⁸⁹Nb in the p1/2–g9/2 shell model with a contact force

⁸⁹Nb is modelled as three protons and ten neutrons outside an inert ⁷⁶Sr core, in the finite basis of the orbits 1p1/2 and 0g9/2 at ε = 0 and 0.9 MeV. They interact only through the contact force −C b³ δ(r₁ − r₂), for oscillator orbitals of length b, with C = 100 MeV for pairs of isospin 0 and 60 MeV for isospin 1. Bound the ground-state energy E, the lowest of 1,028 levels.

Bounds are rounded outwards (lower ones down, upper ones up). Gaps come from the printed numbers.

Diagonal elements of the interaction V, in MeV:
p1/2–p1/2, J = 0, 1: −1.08, −1.80
p1/2–g9/2, J = 4, 5: −1.27, −0.69 (T = 0) and 0, −0.35 (T = 1)
g9/2–g9/2, J = 0…9: −2.87, −2.47, −0.70, −1.07, −0.36, −0.87, −0.21, −0.96, −0.12, −1.74
Between J = 0 pairs in p1/2, g9/2, V ≈ [−1.08, −0.85; −0.85, −2.87].

Average over all determinants of protons (p1/2)² (g9/2)¹, neutrons (p1/2)² (g9/2)⁸. Pair counts times means of the unrounded V, isospin 0 then 1, are 3·(−1.801) + 3·(−1.080) for p1/2–p1/2, 9·(−0.955) + 27·(−0.191) for p1/2–g9/2 and 4.4·(−1.305) + 31.6·(−0.319) for g9/2–g9/2. With Σε = 8.1, this centroid gives E ≤ −30.11.

H is the sum over 78 pairs of V + (ε₁ + ε₂)/12, whose lowest eigenvalues, with their (J, T), are at least −3.086 (0⁺, 1), −2.845 (1⁺, 0), −1.587 (9⁺, 0) and −1.272 (1⁺, 0). So E ≥ 78·(−3.086) ≥ −240.71. By Sasaki's bound one pair state holds at most (13 − 1)/2 = 6 pairs, so filling the multiplets gives E ≥ 18·(−3.086) + 18·(−2.845) + 42·(−1.587) ≥ −173.42.

Minimizing ⟨H⟩ over two-body density matrices that obey necessary conditions gives a lower bound. Coupled to good angular momentum, the matrix has 18 entries, with ⟨T²⟩ ≥ 63/4. D, Q and G require ⟨O†O⟩ ≥ 0 for O = aa, a†a† and a†a, and T1 and T2 require ⟨O†O + OO†⟩ ≥ 0 for a†a†a† and a†a†a, in blocks labelled by the rank, parity and isospin of O. Where a row's optimum clearly violates a block not yet imposed, one is named. The last row gives up isospin averaging, to fix exactly Z = 3 valence protons.
conditions | blocks, largest size | E ≥ | gap | violated eigenvalue | time
D | 14, 2 | −240.64 | 4568% | G(1⁺, 0): −6.1 | 10 ms
DQ | 28, 2 | −179.77 | 3218% | G(1⁺, 0): −4.3 | 20 ms
DG | 38, 2 | −42.37 | 172% | Q(1⁺, 0): −0.13 | 30 ms
DQG | 52, 2 | −42.24 | 169% | T2(5/2⁺, 1/2): −0.33 | 30 ms
+T1 | 93, 5 | −40.87 | 139% | T2(3/2⁻, 1/2): −0.22 | 70 ms
+T2 | 140, 16 | −36.92 | 51% | – | 0.2 s
+sharp Z | 156, 32 | −36.16 | 34% | – | 0.4 s
From above, Hartree–Fock (0.2 s) gives −31.39 and diagonalization in the better parity sector (487 states, 80 ms) gives −34.62. So −36.16 ≤ E ≤ −34.62 MeV, with the lower bound from the +sharp Z row, whose own certificate isn't printed. Gaps to that upper bound are shares of 4.51 MeV, the trial state's gain below the centroid.

In the trial state, the DQG certificate's squares make up its gap of 7.62 MeV (G 87%, Q 13%). Of its 24 G blocks, these matter most. Listed, from unrounded values, are the lowest eigenvalue at the DQ optimum, the MeV lost if the block is dropped, its squares' value in the trial state, and the main transitions in its leading square.
block | eigenvalue | loss | value | transitions
(1⁺, 0) | −4.25 | 4.1 | 0.62 | 96% g9/2→g9/2, 4% p1/2→p1/2
(5⁻, 0) | −3.85 | 2.5 | 1.03 | 64% g9/2→p1/2, 36% p1/2→g9/2
(3⁺, 0) | −4.25 | 2.0 | 0.02 | 100% g9/2→g9/2
(1⁺, 1) | −1.10 | 1.4 | 2.65 | 83% g9/2→g9/2, 17% p1/2→p1/2
(5⁺, 0) | −4.25 | 0.89 | 0.09 | 100% g9/2→g9/2
(0⁺, 1) | 1.68 | 0.29 | 0.37 | 80% p1/2→p1/2, 20% g9/2→g9/2
(7⁺, 0) | −4.25 | 0.031 | 0.04 | 100% g9/2→g9/2
(2⁺, 1) | 2.05 | 0.028 | 1.29 | 100% g9/2→g9/2

The orbits' occupations (uncertified), and the number of pairs in the fullest J = 0 isotriplet, with I the total spin:
optimum | p1/2 | g9/2 | pairs | ⟨I²⟩
DQ | 2.45 | 10.55 | 55.24 | −2114.8
DQG | 2.51 | 10.49 | 2.76 | 0.0
+T1 | 2.39 | 10.61 | 2.95 | 0.0
+T2 | 2.77 | 10.23 | 2.81 | 1.7
Hartree–Fock | 4.00 | 9.00 | 3.00 | 34.0
diagonalization | 2.89 | 10.11 | 2.71 | 0.8

Neighbouring nuclei, with the same H, have these two lower bounds and upper bound:
nucleus | DQG | +T2, proton number fixed exactly | E ≤
⁸⁷Nb | −36.13 | −30.54 | −28.96
⁸⁸Nb | −39.24 | −33.36 | −30.55
⁸⁹Nb | −42.24 | −36.16 | −34.62
⁹⁰Nb | −42.91 | −37.68 | −36.21
Removing a neutron from ⁸⁹Nb changes E by 1.26 to 5.61 MeV. E(⁸⁸Nb) + E(⁹⁰Nb) − 2E(⁸⁹Nb) is between −1.80 and 5.56, which leaves its sign open.